Cutting a 10-site piece of the triangular lattice into fragments: lower bounds in the Hubbard model

The sites, with one orbital each, lie on a triangular grid:

 1   2           3
   4   5   6   7   8
         9  10

The 15 nearest-neighbour bonds are 1–2, 4–5–6–7–8, 9–10, 1–4, 2–4, 2–5, 3–7, 3–8, 5–9, 6–9, 6–10 and 7–10. The Hamiltonian is H = −t Σ hᵢⱼ + U Σ nᵢ↑nᵢ↓, where hᵢⱼ = Σσ (c†ᵢσ cⱼσ + h.c.) hops along a bond. Here t = 1 and U = 2, so energies are in units of t.

We bound E₀, the lowest energy of this finite lattice model with 11 electrons, using interacting pieces of at most five sites.

Bounds are rounded outwards (lower ones down, upper ones up, after a tiny safety margin that can shift even round values), unless marked “about”. Gaps and percentages come from the printed numbers.

From above, the best determinant found gives −6.955 and a Lanczos vector of spin 1/2 over 52,920 determinants gives E₀ ≤ −7.441, with a hopping energy of −12.0. For a lower bound, put xᵢ = nᵢ − 1 and qᵢ = xᵢ²/2. Since Σxᵢ = 1, the on-site terms equal 2Σqᵢ + 1, and any multiple μ(Σxᵢ − 1) can be subtracted. If H is cut into pieces, E₀ is at least the sum of their lowest eigenvalues, each taken over all electron numbers N and spins S (Anderson's bound).

Start with the bonds. Each term is shared equally among those of the 15 pieces that contain it. Here μ = 2.4, which leaves a constant of 3.4. Like pieces share a row.

piece | how many | N, S | energy ≥
−h₁₂ + q₁ + (2/3)q₂ − 1.2x₁ − 0.8x₂ | 2 | 2, 0 | −1.653
−h₂₄ + (2/3)(q₂ + q₄) − 0.8(x₂ + x₄) | 2 | 2, 0 | −1.695
−h₂₅ + (2/3)q₂ + 0.5q₅ − 0.8x₂ − 0.6x₅ | 6 | 2, 0 | −1.737
−h₃₇ + q₃ + 0.5q₇ − 1.2x₃ − 0.6x₇ | 2 | 2, 0 | −1.721
−h₃₈ + q₃ + q₈ − 1.2(x₃ + x₈) | 1 | 3, 1/2 | −1.701
−h₅₆ + 0.5(q₅ + q₆) − 0.6(x₅ + x₆) | 2 | 2, 0 | −1.766

So E₀ ≥ 3.4 − 2×1.653 − 2×1.695 − 6×1.737 − 2×1.721 − 1.701 − 2×1.766 = −22.393. The pieces' ground states disagree: ⟨q₃⟩ is 0.220 in {3, 7} but 0.250 in {3, 8} (the symmetry-averaged trial state has 0.155). Moving a little of a term to the piece where it contributes the higher energy raises the sum.

The next table tunes the shares, then adds a free-electron piece that spans the whole graph (its minimum is −Σ|one-electron levels|), and then lets overlapping pieces trade terms Sᵢ·Sⱼ, xᵢxⱼ and longer hops that cancel in the sum. Each entry has its own tuned μ. A piece that lies inside a larger one is dropped.

pieces | how many | sites in each | equal | tuned | free piece | trades | gap/hopping energy | seconds
bonds | 15 | 2 | −22.339 | −22.125 | −10.030 | −10.030 | 22% | 0.8
stars (a site and its neighbours) | 4 | 4–5 | −9.411 | −8.283 | −8.073 | −7.837 | 3.3% | 2.0
connected triples | 21 | 3 | −14.967 | −10.254 | −8.773 | −8.764 | 11% | 2.5
triangles | 6 | 3 | −10.808 | −10.470 | −8.773 | −8.770 | 11% | 0.7
connected sets of four | 30 | 4 | −14.663 | −8.564 | −8.262 | −8.104 | 5.5% | 8.1
fused triangles (joined in pairs where they share a bond) | 4 | 3–4 | −8.944 | −8.720 | −8.285 | −8.136 | 5.8% | 0.8

For the stars, the three steps remove 57%, 11% and 12% of the equal shares' gap. Without the free piece, the tuned bonds do worse than simply dropping U, which gives about −12.68.

Here is a whole certificate on the stars, with the shares from the column “free piece” rounded. Here μ = 0.83, which leaves a constant of 1.83. A piece's slack is its mean in the trial state less its bound.

piece | copies | N, S | energy ≥ | slack
−0.76(h₁₂ + h₁₄) − 0.73h₂₄ − 0.53(h₂₅ + h₄₅) + 2(q₁ + q₂ + q₄) + 0.87q₅ − 0.63x₁ − 0.56(x₂ + x₄) − 0.09x₅ | 1 | 4, 0 | −1.761 | 0.137
0.01q₅ | 1 | 1, 1/2 | −0.001 | 0.003
−0.77(h₃₇ + h₇₈) − 0.91h₃₈ − 0.13h₆₇ − 0.07h₆,₁₀ − 0.11h₇,₁₀ + 2(q₃ + q₈) + 0.1q₆ + 1.13q₇ + 0.01q₁₀ − 0.74(x₃ + x₈) − 0.07x₆ − 0.63x₇ − 0.06x₁₀ | 1 | 5, 1/2 | −1.750 | 0.050
−0.44h₅₆ − 0.52h₅₉ − 0.47h₆₇ − 0.6h₆₉ − 0.66h₆,₁₀ − 0.53h₇,₁₀ − 0.67h₉,₁₀ + 1.12q₅ + 1.9q₆ + 0.87q₇ + 2q₉ + 1.99q₁₀ − 0.25x₅ − 0.41x₆ − 0.09x₇ − 0.61x₉ − 0.54x₁₀ | 1 | 5, 1/2 | −2.026 | 0.240
−0.24(h₁₂ + h₁₄) − 0.27(h₂₄ + h₆,₁₀) − 0.47(h₂₅ + h₄₅) − 0.23(h₃₇ + h₇₈) − 0.09h₃₈ − 0.56h₅₆ − 0.48h₅₉ − 0.4(h₆₇ + h₆₉) − 0.36h₇,₁₀ − 0.33h₉,₁₀ − 0.2x₁ − 0.27(x₂ + x₄) − 0.09(x₃ + x₈) − 0.49x₅ − 0.35x₆ − 0.11x₇ − 0.22x₉ − 0.23x₁₀ | 1 | free | −4.387 | 0.224

So E₀ ≥ 1.83 − 1.761 − 0.001 − 1.750 − 2.026 − 4.387 = −8.095. The slacks add up to 0.654, which is this certificate's gap, and 37% of that lies in the piece on {5, 6, 7, 9, 10}. The best entry in the table of all the cuts gives −7.837 ≤ E₀ ≤ −7.441.